Ground-state energy of soft matter in 3 dimensions with the flat-topped repulsion exp(−(r/0.95)³)

Identical classical particles lie in 3 dimensions at mean density 1, with the pair energy v(r) = exp(−(r/0.95)³). They may coincide. Bound e₀, the infimum of the energy per particle e over all periodic configurations, with any cell and any number of particles in it.

Bounds are rounded outwards (lower ones down, upper ones up). Unless stated otherwise, gaps come from the printed bounds, and shares of the gap are rounded so that they add up.

Poisson summation gives, for any smooth and rapidly falling radial h,
e = [ĥ(0) − h(0)]/2 + ½ Σ n (v − h)(r) + ½ Σ m ĥ(k),
where n is the mean number of partners at distance r, m ≥ 0 is the Bragg intensity at |k| > 0 (1 for each reciprocal vector of a lattice), and transforms use exp(−2πik·x). The first term is Cohn and Kumar's bound if h ≤ v and ĥ ≥ 0. Numerically v̂(0) = 3.5914, and v̂ dips to −0.057 at k = 0.90, so h = v isn't allowed. The bcc crystal has its first Bragg shell at 1.122, and putting that at the dip would take (1.122/0.90)³ = 1.9 particles per site.

The best trial crystal from a wider scan, and four of its rivals, with each pair on a site costing v(0) = 1. Both v and e use the unrounded r, and e covers all shells, with the tail bounded.
crystal | per site | first three r (n) on other sites | v(r) | e, at most
bcc | 2 | 1.375 (16), 1.587 (12), 2.245 (24) | 0.0483, 0.00942, 1.86×10⁻⁶ | 0.9430
fcc | 2 | 1.414 (24), 2 (12), 2.449 (48) | 0.0369, 8.87×10⁻⁵, 3.6×10⁻⁸ | 0.9437
ideal hcp | 2 | 1.414 (24), 2 (12), 2.309 (4) | 0.0369, 8.87×10⁻⁵, 5.77×10⁻⁷ | 0.9437
fcc | 3 | 1.619 (36), 2.289 (18), 2.804 (72) | 0.00709, 8.35×10⁻⁷, 6.8×10⁻¹² | 1.128
ideal hcp | 3 | 1.619 (36), 2.289 (18), 2.644 (6) | 0.00709, 8.35×10⁻⁷, 4.4×10⁻¹⁰ | 1.128

A certificate of degree 3. With x = 0.6πr² and y = πk²/0.6, the transform takes x, x², x³ times e⁻ˣ to 1.5 − y, 3.75 − 5y + y², 13.125 − 26.25y + 10.5y² − y³ times 0.6^(−3/2) e⁻ʸ. So
h = (0.999 + 0.191x + 0.132x² − 0.0374x³) e⁻ˣ has
ĥ = 0.6^(−3/2) (1.289625 + 0.13075y − 0.2607y² + 0.0374y³) e⁻ʸ.
Interval arithmetic proves h ≤ v and ĥ ≥ 0. It's nearly tight at r = 0 (v = 1.000, h = 0.9990), r = 1.46 (v = 0.02652, h = 0.02647) and k = 0.92 (ĥ = 0.00011). With ĥ(0) = 2.7748 it gives e₀ ≥ 0.887.

Higher degrees, verified in the same way, with the best of five widths. Gaps are relative to the correlation energy, 0.8527, by which the upper bound undercuts the 1.7957 of uncorrelated particles. The shells (uncertified) are the first with a weight over 0.001 in the relaxed optimum, the cheapest n, m ≥ 0 that obey Poisson's formula to that degree. No configuration need have them.
degree | x/πr² | r (n) | k (m) | lower bound | gap | seconds (for that width)
3 | 0.6 | 0 (0.99), 1.456 (29.2) | 0.922 (14.7) | 0.8898 | 6.2% | 0.1
7 | 0.6 | 0 (1.02), 1.446 (27.4), 2.428 (68.3) | 0.904 (13.5), 1.518 (33.9) | 0.9127 | 3.6% | 0.2
15 | 0.6 | 0 (1.03), 1.445 (27.2), 2.37 (51.2) | 0.903 (13.4), 1.48 (25.3) | 0.9151 | 3.3% | 0.2
27 | 0.6 | 0 (1.03), 1.445 (27.2), 2.368 (50.4) | 0.902 (13.4), 1.478 (24.9) | 0.9152 | 3.3% | 0.3
41 | 1 | 0 (1.03), 1.445 (27.2), 2.367 (50.4) | 0.902 (13.4), 1.479 (24.9) | 0.9152 | 3.3% | 0.6
So 0.9152 ≤ e₀ ≤ 0.9430.

The gap, from unrounded values, shell by shell in the best trial state:
shell | n or m | share of gap
r = 0 | 1 | under 0.1%
r = 1.375 | 16 | 27.4%
r = 1.587 | 12 | 37.0%
k = 0.891 | 12 | 2.4%
k = 1.26 | 6 | 25.9%
k = 1.543 | 24 | 1.3%
Farther shells supply 6.0%.

The last h also proves e₀ ≥ 1.4152ρ − 0.5 at every density ρ. If no two particles are closer than r₀, h ≤ v is only needed beyond it, and degree 41 gives e ≥ 0.9223 for r₀ = 0.1, e ≥ 0.9418 for r₀ = 0.2 and e ≥ 0.9717 for r₀ = 0.3. So no configuration that keeps all particles 0.3 apart can reach e₀.